Rydberg blockade on a king's graph with vacancies (14 atoms), at detuning Δ = 1.5

14 atoms sit on a square grid of spacing 1 (dots are empty):
  1  .  2  3
  4  5  6  7
  8  9 10 11
 12 13  . 14
A radius of 1.6 blockades 32 pairs. No such pair may be doubly excited. In units of half the Rabi frequency, H = −Σ σˣᵢ − Δk on the allowed configurations, where k counts excited atoms and Δ = 1.5. Bound the lowest energy E₀.

Bounds, including those on Hψ/ψ, ⟨k⟩ and the cliques' levels, are rounded outwards (lower ones down, upper ones up). Widths come from the printed bounds.

Keeping the blockade only inside the cliques {1,4,5}, {2,3,6,7}, {8,9,12,13}, {10,11,14} enlarges the space, which can only lower the energy. Each clique is then a superatom whose drive grows as √size, with lowest level −(1.5 + √(2.25 + 4×4))/2 > −2.887 and −(1.5 + √(2.25 + 4×3))/2 > −2.638, so E₀ ≥ −2×2.887 − 2×2.638 = −11.05.

Off-diagonal elements are ≤ 0, so E₀ ≥ min Hψ/ψ for any ψ > 0 (Barta). The N(k) configurations with k excitations leave at most F(k) atoms free to be excited. Take ψ = 0.72ᵏ. Then Hψ/ψ (last column) is lowest for an excited set that leaves the most free:
k | N | such a set | its free atoms | F | −k/0.72 − 1.5k − 0.72F ≥
0 | 1 | {} | {1…14} | 14 | −10.08
1 | 14 | {1} | {2,3,6…14} | 11 | −10.81
2 | 59 | {1,14} | {2,3,6,7,8,9,12,13} | 8 | −11.54
3 | 92 | {1,2,11} | {8,9,12,13} | 4 | −11.55
4 | 47 | {1,2,8,10} | {} | 0 | −11.56
So this ψ gives E₀ ≥ −11.56. From above, ψ = 0.95ᵏ weights the rows by N×0.9025ᵏ ≈ 1, 12.6, 48.1, 67.6, 31.2. The unrounded weights give ⟨k⟩ ≥ 2.7187, so E₀ ≤ −(1.5 + 2/0.95)⟨k⟩ ≤ −9.80.

Now let ψ be any function of k. Barta gives E₀ ≥ −11.47 if every ratio r(k) = ψ(k+1)/ψ(k) has F(k)r(k) ≤ 11.47 − 1.5k − k/r(k−1). Rounding each down:
  r(0) = 11.47/14 → 0.819
  r(1) = (11.47 − 1.5 − 1/0.819)/11 → 0.795
  r(2) = (11.47 − 3 − 2/0.795)/8 → 0.744
  r(3) = (11.47 − 4.5 − 3/0.744)/4 → 0.734
and finally 11.47 − 6 − 4/0.734 ≈ 0.020 ≥ 0. This is a tridiagonal eigenproblem with squared off-diagonals (k+1)F(k) = 14, 22, 24, 16. Rayleigh's upper bound replaces F(k) by its mean (k+1)N(k+1)/N(k), giving 14, 2²×59/14 ≈ 16.9, 3²×92/59 ≈ 14.0, 4²×47/92 ≈ 8.17.

Or each excited atom brings its own factor:
atoms | neighbours | factor | true occupation ≈
1, 14 | 1: {4,5} | 0.96 | 0.51
3, 12 | 3: {2,6,7} | 0.8 | 0.29
2, 13 | 2: {3,5,6,7} | 0.8 | 0.21
4, 11 | 4: {1,5,8,9} | 0.8 | 0.16
7, 8 | 7: {2,3,6,10,11} | 0.68 | 0.11
5, 10 | 5: {1,2,4,6,8,9,10} | 0.8 | 0.05
6, 9 | 6: {2,3,5,7,9,10,11} | 0.68 | 0.07
Of the 213 configurations, none is worse than the first of these three:
  none excited, all free: −2×0.96 − 8×0.8 − 4×0.68 ≥ −11.040
  {1,8} excited, {2,3,6,7,10,11,14} free: −3 − 1/0.96 − 1/0.68 − 4×0.8 − 2×0.68 − 0.96 ≥ −11.033
  {1,7,8,14} excited, none free: −6 − 2/0.96 − 2/0.68 ≥ −11.025
So E₀ ≥ −11.040, against −11.56 with one factor.

Barta's and Rayleigh's bounds, each optimized separately, with parameters counted after symmetry and widths relative to the 4.1992 that driving provably gains below −6:
  ψ(k), from the two tridiagonal eigenvalues (4 parameters): [−11.4638, −9.8306], 39%
  a factor per excited atom (7 parameters): [−11.0196, −10.1460], 21%
  × a function of k (10 parameters): [−10.8143, −10.1494], 16%
  × a factor per free atom (15 parameters): [−10.3793, −10.1960], 4.4%
  × pair factors at distance 2 in the blockade graph (30 parameters): [−10.3059, −10.1970], 2.6%
  eigenvector (all 213 configurations): [−10.1993, −10.1992]

Eigenvectors also give E₀ ≥ −9.522 at Δ = 1.25 and −10.9092 at 1.75. By concavity in Δ, the ground state's ⟨k⟩ lies between 4(10.1992 − 9.522) = 2.7088 and 4(10.9092 − 10.1992) = 2.84.